Ground-state phase diagram of the Ising model on the compressed body-centred tetragonal lattice

The infinite compressed body-centred tetragonal lattice consists of the integer points (x, y, z) with all three coordinates even or all odd, with metric R² = 2x² + 2y² + z². Each site has a spin σ = ±1, and H = Σ J σᵢσⱼ, counting each pair once, with couplings labelled by symmetry class.

class | R² | example | pairs per site
1 | 4 | (0,0,0) to (0,0,2) | 1
2 | 5 | (0,0,0) to (1,1,1) | 4
3 | 8 | (0,0,0) to (2,0,0) | 2
4 | 12 | (0,0,0) to (2,0,2) | 4

Bound the ground-state energy per site, E₀, for all real J₁, J₂, J₃ and J₄.

With spatial averages C = ⟨σᵢσⱼ⟩, the energy per site is E = J₁C₁ + 4J₂C₂ + 2J₃C₃ + 4J₄C₄. An inequality that holds in every state of a small cluster can be averaged over all the cluster's symmetry images. That makes it a linear constraint on these moments in any configuration, periodic or not. Below, a, b, c, … are the values on a cluster's sites, in order, and brackets give the classes of their pairs.

On the right triangle a (0,0,0), b (2,0,0), c (0,0,2) [ac in class 1; ab in 3; bc in 4], ⟨(b+c−a)²⟩ = 3 − 2C₁ − 2C₃ + 2C₄ ≥ 1, as the sum is odd, so L₁ = 1 − C₁ − C₃ + C₄ ≥ 0.
On the sites of L₁, (a+b−c)² ≥ 1 gives L₂ = 1 − C₁ + C₃ − C₄ ≥ 0.
On the triangle a (0,0,0), b (1,1,1), c (2,0,2) [ab, bc in 2; ac in 4], (a−b+c)² ≥ 1 gives L₃ = 1 − 2C₂ + C₄ ≥ 0.
On the sites of L₃, (a+b+c)² ≥ 1 gives L₄ = 1 + 2C₂ + C₄ ≥ 0.
On (0,0,0), (1,1,1), (0,0,2) [ac in 1; ab, bc in 2], (a−b+c)² ≥ 1 gives L₅ = 1 + C₁ − 2C₂ ≥ 0.
On the sites of L₁, (a−b+c)² ≥ 1 gives L₆ = 1 + C₁ − C₃ − C₄ ≥ 0.
On the sites of L₅, (a+b+c)² ≥ 1 gives L₇ = 1 + C₁ + 2C₂ ≥ 0.
On a (0,0,0), b (2,0,0), c (1,1,1), d (0,0,2), e (2,0,2) [ad, be in 1; ac, bc, cd, ce in 2; ab, de in 3; ae, bd in 4], ⟨(a+b−c+d+e)²⟩ = 5 + 4C₁ − 8C₂ + 4C₃ + 4C₄ ≥ 1, so L₈ = 1 + C₁ − 2C₂ + C₃ + C₄ ≥ 0.
On the sites of L₈, ⟨(a+b+c+d+e)²⟩ = 5 + 4C₁ + 8C₂ + 4C₃ + 4C₄ ≥ 1, so L₉ = 1 + C₁ + 2C₂ + C₃ + C₄ ≥ 0.
On a (0,0,0), b (2,0,0), c (1,−1,1), d (1,1,1), e (0,0,2) [ae in 1; ac, ad, bc, bd, ce, de in 2; ab, cd in 3; be in 4], ⟨(a+b−c−d+e)²⟩ = 5 + 2C₁ − 12C₂ + 4C₃ + 2C₄ ≥ 1, so L₁₀ = 2 + C₁ − 6C₂ + 2C₃ + C₄ ≥ 0.
On the sites of L₁₀, ⟨(a+b+c+d+e)²⟩ = 5 + 2C₁ + 12C₂ + 4C₃ + 2C₄ ≥ 1, so L₁₁ = 2 + C₁ + 6C₂ + 2C₃ + C₄ ≥ 0.

These enclose a polytope with 7 vertices. As E is linear, its least value at a vertex bounds E₀ from below.

vertex | k with Lₖ = 0 | C₁ | C₂ | C₃ | C₄ | E
I | 1, 2, 3, 5, 6, 10 | 1 | 1 | 1 | 1 | J₁ + 4J₂ + 2J₃ + 4J₄
II | 1, 2, 3, 4, 8, 9, 10, 11 | 1 | 0 | −1 | −1 | J₁ − 2J₃ − 4J₄
III | 1, 2, 4, 6, 7, 11 | 1 | −1 | 1 | 1 | J₁ − 4J₂ + 2J₃ + 4J₄
IV | 1, 3, 4, 5, 6, 7, 8, 9 | −1 | 0 | 1 | −1 | 2J₃ − J₁ − 4J₄
V | 2, 5, 6, 7, 8, 9, 10, 11 | −1 | 0 | −1 | 1 | 4J₄ − J₁ − 2J₃
VI | 3, 5, 8, 10 | −1/3 | 1/3 | 1/3 | −1/3 | (4J₂ + 2J₃ − J₁ − 4J₄)/3
VII | 4, 7, 9, 11 | −1/3 | −1/3 | 1/3 | −1/3 | (2J₃ − J₁ − 4J₂ − 4J₄)/3

Periodic structures realize these:
I: σ = +1 everywhere.
II: σ = −1 only where x − y ≡ 0 mod 4 (2-site cell).
III: σ = −1 only where x ≡ 0 mod 2 (2-site cell).
IV: σ = −1 only where z ≡ 0, 1 mod 4 (4-site cell).
V: σ = −1 only where x + y + z ≡ 0, 1 mod 4 (4-site cell).
VI: σ = −1 only where x + y − 2z ≡ 0, 2, 4 mod 12 (6-site cell).
VII: σ = −1 only where 3x + 3y + 2z ≡ 0, 2, 6 mod 12 (6-site cell).

As all 7 are realized, the bound is always exact. A realized vertex is a ground state wherever no adjacent vertex (in brackets) is lower, for example:
V: J₁ + 2J₂ + 2J₃ ≥ 0 (I), J₁ ≥ 4J₄ (II), J₁ + 2J₃ ≥ 2J₂ (III), J₃ ≥ 2J₄ (IV), J₁ + 2J₂ + 4J₃ ≥ 8J₄ (VI), J₁ + 4J₃ ≥ 2J₂ + 8J₄ (VII).
VI: J₁ + 2J₂ + J₃ + 4J₄ ≥ 0 (I), J₁ ≥ J₂ + 2J₃ + 2J₄ (II), 2J₃ ≥ J₁ + 2J₂ + 4J₄ (IV), 8J₄ ≥ J₁ + 2J₂ + 4J₃ (V).
VII: J₁ + J₂ ≥ 2J₃ + 2J₄ (II), J₁ + J₃ + 4J₄ ≥ 2J₂ (III), 2J₂ + 2J₃ ≥ J₁ + 4J₄ (IV), 2J₂ + 8J₄ ≥ J₁ + 4J₃ (V).

The last table starts from the box in which each moment has its own range, and admits the Lₖ by cluster size. It counts the region's vertices and those that a structure realizes. The searches whose results were kept took 0.03 s, with candidate clusters and inequalities already listed.

inequalities | vertices | realized | relative volume
none | 16 | 2 | 10.3
up to 3 sites | 8 | 5 | 1.50
up to 5 sites | 7 | 7 | 1.00